Temple's inequality by Wick ordering in two dimensions

(a) A particle in two dimensions has H = −∇² + V with V = y⁴/2 − xy²/10 + x² (ħ²/2m = 1). E₀ is its lowest energy. Enclose E₀ from the mean and variance of H in a Gaussian.
(b) As in (a), with V = y⁴/2 − xy²/10 + 4x².

Bounds are rounded outwards (lower ones down, upper ones up), and energy variances are rounded up. Gaps and percentages come from the rounded numbers as printed.

(a) The ground state is unchanged by every reversal of coordinates that keeps V; let E₁ be the next such level. With V₀ = 121x²/144 + 9y²/16,
  V − V₀ = (1/2)(y² − x/10 − 5/8)² + (557/3600)(x − 225/1114)² + y²/16 − 14375/71296
V₀'s first such excited state is the one that grows as x times its Gaussian, at 11/12 + 3/4 + 11/6 = 7/2, so E₁ ≥ 7/2 − 14375/71296 > 16/5 = ρ. If E₁ ≥ ρ, then (H − E₀)(H − ρ) ≥ 0, so a state of mean energy η < ρ and variance σ² gives Temple's bounds η − σ²/(ρ − η) ≤ E₀ ≤ η.

If a Gaussian φ² gives x the variance α, the Wick powers :x²: = x² − α, :x³: = x³ − 3αx and :x⁴: = x⁴ − 6αx² + 3α² are orthogonal, with ⟨(:xⁿ:)²⟩ = n!αⁿ. Mixed powers are their products. In them, the constant term of Hφ/φ is η and the rest gives σ².

Take φ = e^(−x²/2 − y²/2), with variances (1/2, 1/2). Then
  Hφ/φ = y⁴/2 − xy²/10 − y² + 2
    = (1/2):y⁴: − (1/10):xy²: + (1/2):y²: − (1/20):x: + 15/8
  σ² = (1/2)²(3/2) + (1/10)²(1/4) + (1/2)²(1/2) + (1/20)²(1/2) ≤ 0.504
with 74% of that from :y⁴:. So η = 15/8 and E₀ ≥ 15/8 − 0.504/(16/5 − 15/8) = 15843/10600 > 1.494.

Take φ = e^(−x²/2 − 5y²/8), with variances (1/2, 2/5). Then
  Hφ/φ = y⁴/2 − xy²/10 − 25y²/16 + 9/4
    = (1/2):y⁴: − (1/10):xy²: − (29/80):y²: − (1/25):x: + 373/200
  σ² = (1/2)²(384/625) + (1/10)²(4/25) + (29/80)²(8/25) + (1/25)²(1/2) ≤ 0.199
with 77% of that from :y⁴:. So η = 373/200 and E₀ ≥ 373/200 − 0.199/(16/5 − 373/200) = 91631/53400 > 1.715.

So 1.715 ≤ E₀ ≤ 1.865, a gap of 8.1% of the zero-point energy. Numerically (uncertified) E₀ ≈ 1.8408. On the same scale the lower bounds 1.494 and 1.715 miss it by 19% and 6.8%, and the upper bounds 1.875 and 1.865 by 1.9% and 1.3%.

(b) With V₀ = 121x²/36 + y²,
  V − V₀ = (1/2)(y² − x/10 − 1)² + (1141/1800)(x − 90/1141)² − 575/1141
V₀'s first such excited state is the one that grows as x times its Gaussian, at 11/6 + 1 + 11/3 = 13/2, so E₁ ≥ 13/2 − 575/1141 > 59/10 = ρ.

Take φ = e^(−x² − y²/2), with variances (1/4, 1/2). Then
  Hφ/φ = y⁴/2 − xy²/10 − y² + 3
    = (1/2):y⁴: − (1/10):xy²: + (1/2):y²: − (1/20):x: + 23/8
  σ² = (1/2)²(3/2) + (1/10)²(1/8) + (1/2)²(1/2) + (1/20)²(1/4) ≤ 0.502
with 75% of that from :y⁴:. So η = 23/8 and E₀ ≥ 23/8 − 0.502/(59/10 − 23/8) = 65559/24200 > 2.709.

Take φ = e^(−x² − 5y²/8), with variances (1/4, 2/5). Then
  Hφ/φ = y⁴/2 − xy²/10 − 25y²/16 + 13/4
    = (1/2):y⁴: − (1/10):xy²: − (29/80):y²: − (1/25):x: + 573/200
  σ² = (1/2)²(384/625) + (1/10)²(2/25) + (29/80)²(8/25) + (1/25)²(1/4) ≤ 0.197
with 78% of that from :y⁴:. So η = 573/200 and E₀ ≥ 573/200 − 0.197/(59/10 − 573/200) > 2.800.

So 2.800 ≤ E₀ ≤ 2.865, a gap of 2.3% of the zero-point energy. Numerically (uncertified) E₀ ≈ 2.8414. On the same scale the lower bounds 2.709 and 2.800 miss it by 4.7% and 1.5%, and the upper bounds 2.875 and 2.865 by 1.2% and 0.83%.